A correlation in the repulsive lattice gas on the medial bow-tie lattice

The infinite medial bow-tie lattice has sites A to E in each cell (x,y). The bonds are A–B, A–C, A–D(0,−1), A–E(0,−1), B–C, B–C(−1,0), B–D, C–E, D–E, D–E(−1,0) and their translates, where a bare letter means cell 0. Each site holds n = 0 or 1 particles. The Boltzmann weight has a factor (1/2)^(nᵢnⱼ) for each bond and (3/2)^nᵢ for each site. Bound ⟨nᵢnⱼ⟩ on sites D and E, averaged over the lattice's symmetries, in any periodic Gibbs state.

Bounds are rounded outwards (lower ones down, upper ones up), and the gaps between them come from the printed numbers.

Averaging over lattice symmetries keeps a state Gibbs. In a Gibbs state any finite set of free sites has Boltzmann probabilities given its boundary (the Dobrushin–Lanford–Ruelle equations), but the boundary's distribution is unknown. So any quantity's average lies between its least and greatest conditional mean, and terms that average to zero by symmetry may be added to it first. The tables give these conditional means, with one boundary state for each distinct row of means, and in each ⟨X⟩ is the wanted average.

Let site 0 = B be free, with the boundary 1 = A, 2 = C, 3 = C(−1,0), 4 = D. Take X = n₀n₂, Y = n₀, V = n₂ and W = (n₂ + n₃ + n₄)/3. By symmetry ⟨Y⟩ = ⟨V⟩ and ⟨Y⟩ = ⟨W⟩.
boundary | odds 0:1 | X | Y | V | W | X + (2/7)(Y − V) − (2/9)(Y − W) | X + (20/47)(Y − V) − (7/50)(Y − W)
0000 | 2:3 | 0 | 3/5 | 0 | 0 | 0.038 | 0.171
0001 | 4:3 | 0 | 3/7 | 0 | 1/3 | 0.101 | 0.169
0011 | 8:3 | 0 | 3/11 | 0 | 2/3 | 0.165 | 0.171
0100 | 4:3 | 3/7 | 3/7 | 1 | 1/3 | 0.244 | 0.1721
0101 | 8:3 | 3/11 | 3/11 | 1 | 2/3 | 0.152 | 0.018
0111 | 16:3 | 3/19 | 3/19 | 1 | 1 | 0.104 | −0.083
1000 | 4:3 | 0 | 3/7 | 0 | 0 | 4/147 | 0.122
1001 | 8:3 | 0 | 3/11 | 0 | 1/3 | 0.091 | 0.125
1011 | 16:3 | 0 | 3/19 | 0 | 2/3 | 0.158 | 0.138
1100 | 8:3 | 3/11 | 3/11 | 1 | 1/3 | 0.078 | −0.028
1101 | 16:3 | 3/19 | 3/19 | 1 | 2/3 | 0.030 | −0.129
1111 | 32:3 | 3/35 | 3/35 | 1 | 1 | 0.028 | −0.175
X + (2/7)(Y − V) − (2/9)(Y − W) is least at 1000, so ⟨X⟩ ≥ 4/147. X + (20/47)(Y − V) − (7/50)(Y − W) is greatest at 0100, so ⟨X⟩ ≤ 0.1721.

Let sites 0 = B and 1 = C be free, with the boundary 2 = A, 3 = C(−1,0), 4 = D, 5 = B(1,0), 6 = E. Take X = n₀n₁, Y = (n₀ + n₁)/2, V = (n₃ + n₄ + n₅ + n₆)/4 and W = n₄n₆. By symmetry ⟨Y⟩ = ⟨V⟩ and ⟨X⟩ = ⟨W⟩.
boundary | odds 00:01:10:11 | X | Y | V | W | X − (1/10)(Y − V) | X − (6/35)(Y − V) + (1/32)(X − W)
00000 | 8:12:12:9 | 9/41 | 21/41 | 0 | 0 | 0.168 | 0.139
00001 | 16:12:24:9 | 9/61 | 27/61 | 1/4 | 0 | 0.128 | 0.119
00011 | 32:12:48:9 | 9/101 | 39/101 | 1/2 | 0 | 0.100 | 0.111
00101 | 32:24:24:9 | 9/89 | 33/89 | 1/2 | 1 | 0.114 | 0.095
00110 | 32:24:24:9 | 9/89 | 33/89 | 1/2 | 0 | 0.114 | 0.126
00111 | 64:24:48:9 | 9/145 | 9/29 | 3/4 | 1 | 0.106 | 0.108
01011 | 64:24:48:9 | 9/145 | 9/29 | 3/4 | 0 | 0.106 | 0.1394
01111 | 128:48:48:9 | 9/233 | 57/233 | 1 | 1 | 0.114 | 0.138
10000 | 32:24:24:9 | 9/89 | 33/89 | 0 | 0 | 0.064 | 0.041
10001 | 64:24:48:9 | 9/145 | 9/29 | 1/4 | 0 | 13/232 | 0.054
10011 | 128:24:96:9 | 9/257 | 69/257 | 1/2 | 0 | 0.058 | 0.076
10101 | 128:48:48:9 | 9/233 | 57/233 | 1/2 | 1 | 0.064 | 0.052
10110 | 128:48:48:9 | 9/233 | 57/233 | 1/2 | 0 | 0.064 | 0.084
10111 | 256:48:96:9 | 9/409 | 81/409 | 3/4 | 1 | 0.077 | 0.086
11011 | 256:48:96:9 | 9/409 | 81/409 | 3/4 | 0 | 0.077 | 0.117
11111 | 512:96:96:9 | 9/713 | 105/713 | 1 | 1 | 0.098 | 0.128
X − (1/10)(Y − V) is least at 10001, so ⟨X⟩ ≥ 13/232. X − (6/35)(Y − V) + (1/32)(X − W) is greatest at 01011, so ⟨X⟩ ≤ 0.1394.

Let sites 0 = A, 1 = B and 2 = C be free, with the boundary 3 = D(0,−1), 4 = E(0,−1), 5 = C(−1,0), 6 = D, 7 = B(1,0), 8 = E. Take X = n₁n₂, Y = (n₁ + n₂)/2, V = (n₅ + n₇)/2 and W = (n₆ + n₈)/2. By symmetry ⟨Y⟩ = ⟨V⟩ and ⟨Y⟩ = ⟨W⟩.
boundary | X | Y | V | W | X − (2/27)(Y − V) − (2/27)(Y − W) | X − (1/25)(Y − V) − (6/65)(Y − W)
000000 | 99/595 | 267/595 | 0 | 0 | 0.100 | 0.107
000001 | 99/923 | 27/71 | 0 | 1/2 | 0.08796 | 0.103
000010 | 99/923 | 27/71 | 1/2 | 0 | 0.08796 | 0.077
000011 | 99/1579 | 0.329 | 1/2 | 1/2 | 0.088 | 0.085
000101 | 99/1411 | 0.308 | 0 | 1 | 0.099 | 0.122
000110 | 99/1411 | 0.308 | 1/2 | 1/2 | 0.099 | 0.096
000111 | 9/217 | 0.253 | 1/2 | 1 | 0.115 | 0.120
001010 | 99/1411 | 0.308 | 1 | 0 | 0.099 | 0.069
001011 | 9/217 | 0.253 | 1 | 1/2 | 0.115 | 0.094
001111 | 99/4003 | 0.193 | 1 | 1 | 0.144 | 0.132
010000 | 171/923 | 435/923 | 0 | 0 | 0.115 | 0.123
010001 | 0.1212 | 0.4018 | 0 | 1/2 | 0.099 | 0.114
010010 | 0.1212 | 0.4018 | 1/2 | 0 | 0.099 | 0.088
010011 | 0.0716 | 0.3481 | 1/2 | 1/2 | 0.094 | 0.092
010101 | 0.0805 | 0.3293 | 0 | 1 | 0.106 | 0.129
010110 | 0.0805 | 0.3293 | 1/2 | 1/2 | 0.106 | 0.103
010111 | 0.0482 | 0.2715 | 1/2 | 1 | 0.119 | 0.125
011010 | 0.081 | 0.329 | 1 | 0 | 0.106 | 0.077
011011 | 0.048 | 0.271 | 1 | 1/2 | 0.119 | 0.098
011111 | 0.029 | 0.209 | 1 | 1 | 0.146 | 0.134
110000 | 0.1995 | 0.4883 | 0 | 0 | 0.127 | 0.135
110001 | 45/341 | 0.419 | 0 | 1/2 | 0.107 | 0.123
110010 | 45/341 | 0.419 | 1/2 | 0 | 0.107 | 0.097
110011 | 0.079 | 0.363 | 1/2 | 1/2 | 0.099 | 0.097
110101 | 0.0888 | 0.3459 | 0 | 1 | 0.112 | 0.135
110110 | 0.089 | 0.346 | 1/2 | 1/2 | 0.112 | 0.109
110111 | 0.0537 | 0.2869 | 1/2 | 1 | 0.122 | 0.128
111010 | 0.089 | 0.346 | 1 | 0 | 0.112 | 0.083
111011 | 0.0537 | 0.2869 | 1 | 1/2 | 0.122 | 0.102
111111 | 63/1919 | 0.22293 | 1 | 1 | 0.148 | 0.13564
X − (2/27)(Y − V) − (2/27)(Y − W) is least at 000001 and 000010, so ⟨X⟩ ≥ 0.0879. X − (1/25)(Y − V) − (6/65)(Y − W) is greatest at 111111, so ⟨X⟩ ≤ 0.1357.

Using every such identity gives a linear program for the boundary states' probabilities. Each row below adds one set of free sites, which replaces any that it contains. Gaps are relative to |⟨nᵢnⱼ⟩|, which is 0.103 at the last row's midpoint.
region added | unknowns | ⟨nᵢnⱼ⟩ ≥ | ⟨nᵢnⱼ⟩ ≤ | gap | time
each single site | 23 | 0.052 | 0.147 | 92% | 0.01 s
B, C | 27 | 0.089 | 0.124 | 34% | 0.01 s
A, B | 52 | 0.093 | 0.115 | 21% | 0.03 s
C(−1,0), B | 88 | 0.094 | 0.113 | 18% | 0.04 s
A, B, C | 72 | 0.094 | 0.113 | 18% | 0.02 s
B, C, D | 136 | 0.097 | 0.110 | 13% | 0.05 s
B, C, D, E | 96 | 0.097 | 0.110 | 13% | 0.03 s
B(0,−1), C(0,−1), D(0,−1), E(0,−1), A | 108 | 0.0989 | 0.1080 | 8.8% | 0.04 s
B, C, D, E, B(1,0), C(1,0) | 328 | 0.1010 | 0.1042 | 3.1% | 0.4 s
B, C, D, E, B(1,0), C(1,0), D(1,0) | 328 | 0.1010 | 0.1042 | 3.1% | 0.8 s

In row 8, the range is [0.0450, 0.1730] from one region and its own symmetries alone, [0.0972, 0.1116] with identities between single sites and [0.0987, 0.1083] with those between pairs. The largest shifts, in total variation, that each neighbour alone can cause in a site's distribution sum to as much as 4×6/35 ≈ 0.686, so Dobrushin's criterion proves the Gibbs state unique. With the weight (1/2)^(nᵢnⱼ) changed to w^(nᵢnⱼ), row 8 gives [0.0273, 0.0416] at w = 1/5, [0.0541, 0.0677] at w = 1/3, [0.1611, 0.1655] at w = 2/3 and [0.2278, 0.2295] at w = 4/5.